How low can the lattice energy of rigid-ion LiVF₆ be, over all crystal structures?

Ions are modelled as classical hard spheres with central point charges: Li⁺ of radius 0.75 Å, V⁵⁺ of radius 0.45 Å and F⁻ of radius 1.35 Å. Two ions that don't overlap have the energy Z_i Z_j/r, with r in Å, so the unit is e²/(4πε₀ Å), about 14.4 eV. The radii only define a model, which needn't reproduce a real compound. Bound E₀, the infimum of the Ewald energy per formula unit over all periodic arrangements with the composition LiVF₆, at any density and with any cell.

Bounds are rounded outwards (lower ones down, upper ones up). Gaps come from the printed bounds.

Onsager spreads each charge over its ion's surface. By Newton's theorem no pair energy changes, and the total with the self-energies Z²/(2R) is a nonnegative field energy. So E₀ ≥ −(1/0.75 + 25/0.45 + 6/1.35)/2 ≈ −(1.3333 + 55.5556 + 4.4444)/2 ≥ −30.7. Shells of like sign may overlap, since that only lowers their repulsion. So the cations' shells can grow by δ if the anions' shrink by δ. The best δ solves 1/(0.75 + δ)² + 25/(0.45 + δ)² = 6/(1.35 − δ)², and δ = 0.76 gives E₀ ≥ −(1/1.51 + 25/1.21 + 6/0.59)/2 ≈ −(0.6623 + 20.6612 + 10.1695)/2 ≥ −15.75.

The contact distances are Li–Li 1.5, Li–V 1.2, Li–F 2.1, V–V 0.9, V–F 1.8, F–F 2.7, and the radius ratios are 0.56 and 0.33. Each structure type (or its antitype) below has its free parameters tuned within a range and is shrunk until ions touch. Only the nearest shells are listed.
type | F around Li | F around V | touching, to 0.5% | volume (Å³) | E, at most
NaSbF₆ | 6 at 2.10, 24 at 4.44 | 6 at 1.91, 24 at 4.53 | Li–F, F–F | 129 | −11.14
The first is Fm-3m with a = 8.022, Li at (1/2, 1/2, 1/2), V at (0, 0, 0), F at (0.238, 0, 0).
The NaSbF₆ type lies 4.61 above the better smearing bound. No shells overlap in it, so all of that is field energy.

More generally, replace each pair energy by a smooth h_ij(r) that is no larger beyond contact. If the matrix of Fourier transforms ĥ_ij(k) is positive semidefinite, the sum of h over all pairs and self-pairs is a sum of squares over k, so E₀ ≥ −[h_LiLi(0) + h_VV(0) + 6h_FF(0)]/2. A semidefinite program takes h_ij as a Gaussian-smoothed pair energy plus a polynomial in r² times a Gaussian, and interval arithmetic verifies it. Its dual is the relaxed optimum, a set of neighbour shells (uncertified, and counted only above 0.02 neighbours) that no crystal need have. Gaps are relative to the best lattice energy found.
method | F touching Li | F touching V | h_LiLi(0), h_VV(0), h_FF(0) | lower bound | gap | seconds (per Gaussian width)
ionic radii | – | – | 1.333, 55.556, 0.741 | −30.7 | 176% | –
shifted radii | – | – | 0.662, 20.661, 1.695 | −15.75 | 41% | –
degree 3 | 1.22 | 7.66 | 0.493, 14.391, 1.660 | −12.43 | 12% | 0.2
degree 7 | 1.41 | 7.33 | 0.492, 14.377, 1.603 | −12.25 | 10% | 0.6
degree 15 | 1.46 | 7.28 | 0.491, 14.366, 1.599 | −12.23 | 9.8% | 1.7
degree 23 | 1.46 | 7.28 | 0.491, 14.363, 1.599 | −12.23 | 9.8% | 3.5
So −12.23 ≤ E₀ ≤ −11.14.

nearest shells | relaxed optimum | NaSbF₆ type
Li around Li | 556 at 10.60 | 12 at 5.67, 6 at 8.02
V around Li | 0.65 at 4.21, 2.16 at 5.39 | 6 at 4.01, 8 at 6.95
F around Li | 1.46 at 2.10, 5.76 at 4.38 | 6 at 2.10, 24 at 4.44
V around V | 3.27 at 3.92, 12.3 at 5.08 | 12 at 5.67, 6 at 8.02
F around V | 7.28 at 1.80, 32.3 at 4.09 | 6 at 1.91, 24 at 4.53
F around F | 11.1 at 2.70, 18.7 at 4.29 | 4 at 2.70, 4 at 2.97
Without the hard cores between like charges, the bound falls to −14.23, and the optimum has F–F pairs at 1.54.